Rabi-coupled bosons on the dimerized chain at filling 1/2

Each site of the infinite dimerized chain (odd and even bonds alternate) holds any number of bosons a and b, with n = n_a + n_b. A site has 1 odd bond and 1 even bond.
H = −Σ_odd K_ij − ½ Σ_even K_ij + Σ u_i, with K_ij = a_i†a_j + b_i†b_j + h.c. and u = 6n_a(n_a − 1) + 6n_b(n_b − 1) + 6n_a n_b − (2/3)(a†b + b†a).
Bound e, the lowest energy per site at mean density ⟨n⟩ = 1/2.

Bounds and percentage ranges are rounded outwards (lower ends down, upper ends up), and the tail's coefficients down. Gaps and other percentages come from the printed numbers.

Anderson's bound writes H as a sum of overlapping cluster Hamiltonians h, each at least its lowest level. A chemical potential handles the density: replacing u by v = u + 0.2n shifts e by 0.1. Each h conserves N = Σ n, so small N can be diagonalized (levels at or near the minimum are rounded down, to certified floors). For the tail of large N, h is bounded by a sum of one-site floors, since ±K_ij ≤ n_i + n_j, and minimizing over the composition, with a†b + b†a ≤ n, gives u ≥ (9/2)n² − (20/3)n.
An odd bond has h = −K₁₂ + (2/3)(v₁ + v₂). On |b, b⟩, |a, b⟩, |a, a⟩, |b², 0⟩, |ab, 0⟩, |a², 0⟩ (symmetrized) it is [4/15, −(4/9)√2, 0, −2, 0, 0; −(4/9)√2, 4/15, −(4/9)√2, 0, −2, 0; 0, −(4/9)√2, 4/15, 0, 0, −2; −2, 0, 0, 124/15, −(4/9)√2, 0; 0, −2, 0, −(4/9)√2, 64/15, −(4/9)√2; 0, 0, −2, 0, −(4/9)√2, 124/15]. For N = 0…2 the lowest levels are 0, −1.3112, −1.281. For whole n the floor is 3n² − (239/45)n ≥ 3.6n − 266/45 on each end, so h ≥ 3.6N − 532/45, which is at least −1.0223 from N = 3 on.
An even bond has 1/2 times the h of an odd bond.
So e ≥ −0.1 + 1/2 × (−1.3112) + 1/2 × (−0.6556) ≥ −1.084.

For the star of bonds around a site, let h be 0.52u + 0.58n at the centre, plus 0.26u + 0.35n − 0.5K for its odd neighbour, plus 0.22u + 0.2n − 0.25K for its even neighbour. For N = 0…4 the lowest levels are 0, −0.3708, −0.3709, 0.044, 1.569. For whole n the floor is 2.34n² − 3.6367n ≥ 2n − 3.2967 on the centre, 1.17n² − (113/60)n ≥ 2n − 463/150 on one tip and 0.99n² − (91/60)n ≥ 2n − 461/150 on one tip, so h ≥ 2N − 9.4567, which is at least 0.5433 from N = 5 on. The stars add up to H with u replaced by u + 1.13n, so e ≥ −0.565 − 0.3709 ≥ −0.936.

Trial states bound e from above. The best Gutzwiller product of one-site states that was found has probabilities P(0), P(1), … ≈ 0.509, 0.482, 0.009, <0.001, … with |⟨a⟩| = 0.41 and |⟨b⟩| = 0.41. From its unrounded amplitudes, on-site energy −0.26457 and hopping −0.51438 give e ≤ −0.778. Products of clusters of 2 sites, holding all the odd bonds, give −0.856. Matrix-product states of bond dimension 2, 4, 8 and 12 give −0.880, −0.897, −0.898 and −0.898.

In the table, a cluster's bonds first have equal weights within a class, each with its share of its ends. Then each u, n and bond gets its own weight. The chemical potential is optimized for every entry. Sectors up to the listed N are certified one by one, on symmetric states, which hold the lowest level by Perron–Frobenius. An asterisk means that the tail's floor is reached, so a higher N could do better. Gaps from the reweighted bounds to −0.898 are relative to T = 0.596, the size of the hopping energy in the matrix-product state.
clusters | sites | N ≤ | states in the largest sector | e ≥ (equal) | e ≥ (reweighted) | gap | seconds
bonds | 2, 2 | 18 | 670 | −1.084 | −1.084 | 31% | 0.5
stars | 3 | 5 | 252 | −0.937 | −0.936 | 6.4% | 0.1
4 consecutive sites | 4, 4 | 6 | 868 | −0.949 | −0.935 | 6.2% | 0.3
5 consecutive sites | 5 | 8 | 24310 | −0.920 | −0.912 | 2.3% | 2
6 consecutive sites | 6, 6 | 9 | 83980 | −0.925 | −0.912* | 2.3% | 19

For the 6 consecutive sites, leaving the weights of n, of u or of the bonds unoptimized gives −0.916, −0.916 or −0.923. With all weights free, also making equivalent sites agree on every P(n) up to n = 4 adds nothing visible. Thus −0.912 ≤ e ≤ −0.898, and the Gutzwiller bound is too high by 20% to 23% of T.

With the hopping scaled by s, using reweighted 4 consecutive sites:
s | e ≥ | Gutzwiller e ≤
1/4 | −0.477 | −0.431
1/2 | −0.625 | −0.538
3/4 | −0.777 | −0.654
5/4 | −1.095 | −0.911
3/2 | −1.259 | −1.050
2 | −1.594 | −1.346
As e is concave in s, the true hopping energy at s = 1 is at least (−1.594 + 0.898)/1 = −0.696 and at most (−0.898 + 0.477)/0.75 < −0.561.